Weighted clusters for the spin-1 Heisenberg model on a four-coordinated cubic net, J = (1, 1)

Spins 1 sit on an infinite four-coordinated cubic net. Its 3D cell has twelve sites (A1 to A12), and A9(1,0,1) is A9 shifted by (1,0,1) cells. Each cell's 24 bonds form two symmetry classes:
class 1, J₁ = 1: A1–A2, A1–A7, A2–A4, A3–A10, A3–A12, A4–A7, A5–A6, A5–A8, A6–A9, A8–A9, A10–A11, A11–A12 (making squares)
class 2, J₂ = 1: A1–A3, A1–A9(1,0,1), A2–A5, A2–A12, A3–A9(0,0,1), A4–A6, A4–A10(1,1,0), A5–A12(0,1,0), A6–A10(0,0,−1), A7–A8(1,0,1), A7–A11(1,1,0), A8–A11(0,1,0) (making chains)
H = Σ J Sᵢ·Sⱼ counts each bond once, with ħ = 1. Bound the ground-state energy per site, e.

Bounds are rounded outwards (lower ones down, upper ones up), and a tiny safety margin can shift even round values. Gaps and percentages come from the printed numbers.

Let c₁, c₂ be the means of ⟨S·S⟩ over each class. Then e = c₁ + c₂. Adding angular momenta shows 2c₁ + 2c₂ ≥ −5 on a four-arm star (A1, A2, A3, A7, A9(1,0,1)). Multiplying by 0.5 gives e ≥ −2.5000.

Any state bounds e from above. These repeat a unit along the given cell vectors, perhaps with commuting or disjoint gates on top, so that interval arithmetic can evaluate them on the infinite lattice.
optimized unit | repeated by | e ≤
24 unentangled spins | (1,1,2) (1,0,0) (0,1,0) | −1.6730
24 spins with 48 commuting gates exp(−iθSᶻSᶻ), one a bond, in local axes | (1,1,2) (1,0,0) (0,1,0) | −1.9605
two 10-site and one 4-site cluster | (1,1,2) (1,0,0) (0,1,0) | −1.9188
two 10-site and one 4-site cluster joined by eight 3-site gates | (1,1,2) (1,0,0) (0,1,0) | −2.0095

For Anderson's cluster bound, spread one cell's total couplings, 12 for c₁ and 12 for c₂, over the matching terms in a cluster, to make an operator W. Averaged over its symmetry copies, ⟨W⟩ = 12e in the ground state, so e ≥ λ/12 for its lowest eigenvalue λ. The weights can be tuned, and other terms added with weights that cancel over equivalent places, since neither changes that average. These are five of 35 clusters tried with tuned weights, each the best trade-off of bound and simplicity in its size range, except IV, picked as a weaker contrast:
I, A1 with its four neighbours: A1, A2, A7, A3, A9(1,0,1)
II, A1 with its four neighbours and one further site: A1, A2, A7, A4, A3, A9(1,0,1)
III, A1 with its four neighbours and three further sites: A1, A2, A7, A4, A3, A9(1,0,1), A6, A10(1,1,0)
IV, a square with four of its eight neighbours: A1, A2, A12, A3, A5, A5(0,−1,0), A9(0,0,1), A9(1,0,1)
V, A1 with its four neighbours and five further sites: A1, A2, A7, A4, A3, A9(1,0,1), A12, A8(1,0,1), A6, A10(1,1,0)

The table has certified lower bounds on e, with the number of free weights in brackets. The gap is from a row's best bound to the best trial state's energy, relative to that energy's magnitude, 2.0095.
cluster | sites | bonds by class | equal weights | tuned weights | added pair terms | added four-site terms | gap | seconds
I | 5 | 2+2 | −2.5001 | none free | none free | none free | 24% | <0.1
II | 6 | 4+2 | −2.6227 | −2.5001 (1) | −2.5001 (4) | none free | 24% | 0.2
III | 8 | 4+4 | −2.4747 | none free | −2.4417 (2) | none free | 22% | 0.4
IV | 8 | 2+6 | −2.7062 | −2.6732 (1) | −2.6732 (2) | none free | 33% | 0.5
V | 10 | 6+6 | −2.5510 | −2.4653 (4) | −2.4410 (28) | not run | 21% | 21
On V, tuned weights close 16% of the gap from −2.5510 and added pair terms 4.5%. The 6 sites of II beat the 8 of IV by 0.1731.

Number the sites of III from 1 to 8. Each row's terms share its weight evenly.
for | terms | weight
c₁ | 1–2, 1–3, 2–4, 3–4 | 12
c₂ | 1–5, 1–6, 4–7, 4–8 | 12
For total Sᶻ = 2, 3, 4, 5, 6, W's lowest levels are −29.6963, −29.6963, −29.6963, −19.3539, −7.1293, and no other sector goes below the least of them. Interval Cholesky factorization proves W ≥ −29.6963, so e ≥ −2.4747.

That optimum still tells apart operators that the lattice makes equivalent. Added terms equalize the set below, the best of up to four tried, using one of the two further free weights.
added terms | mean beforehand | weight
S·S on 1–4 | 0.824 | −3.1
S·S on 2–3 | 1.000 | 3.1
The two earlier weights are now 12, 12. With this rounding, W ≥ −29.3082, so e ≥ −2.4424, a gain of 0.0323. The table's −2.4417 comes from a separate certificate, with both free weights tuned to seven decimals.

The best lower bound is the table's entry for V with added pair terms, whose certificate isn't printed. So −2.4410 ≤ e ≤ −2.0095, which is 0.3365 to 0.7680 below the unentangled state's −1.6730. Diagonalizing 12 sites with periods (1,0,0) (0,1,0) (0,0,1) gives an uncertified −1.7549, which the upper bound rules out for the infinite lattice.
uncertified mean | optimum of cluster V | best trial state | difference × coefficient in e
c₁ | −1.2084 | −1.1587 | 0.0497
c₂ | −1.2326 | −0.8508 | 0.3818
The last column adds up to 0.4315, which is cluster V's gap.

Reusing cluster III, without added terms, at other values of J₂ gives these bounds, beside its uncertified means:
J₂ | e ≥ | c₁ | c₂
0.25 | −1.6289 | −1.42 | −0.85
0.5 | −1.8769 | −1.33 | −1.09
0.75 | −2.1650 | −1.26 | −1.20
1.25 | −2.7984 | −1.15 | −1.32
1.5 | −3.1318 | −1.11 | −1.35
2 | −3.8184 | −1.03 | −1.39
Used as a trial state at another J₂, the original ground state has energy e + (c₂)(J₂ − 1), which can't be below that row's bound. Since e ≤ −2.0095, J₂ = 2 gives c₂ ≥ (−3.8184 + 2.0095)/1 ≥ −1.809 and J₂ = 0.25 gives c₂ ≤ (−1.6289 + 2.0095)/(−0.75) ≤ −0.507.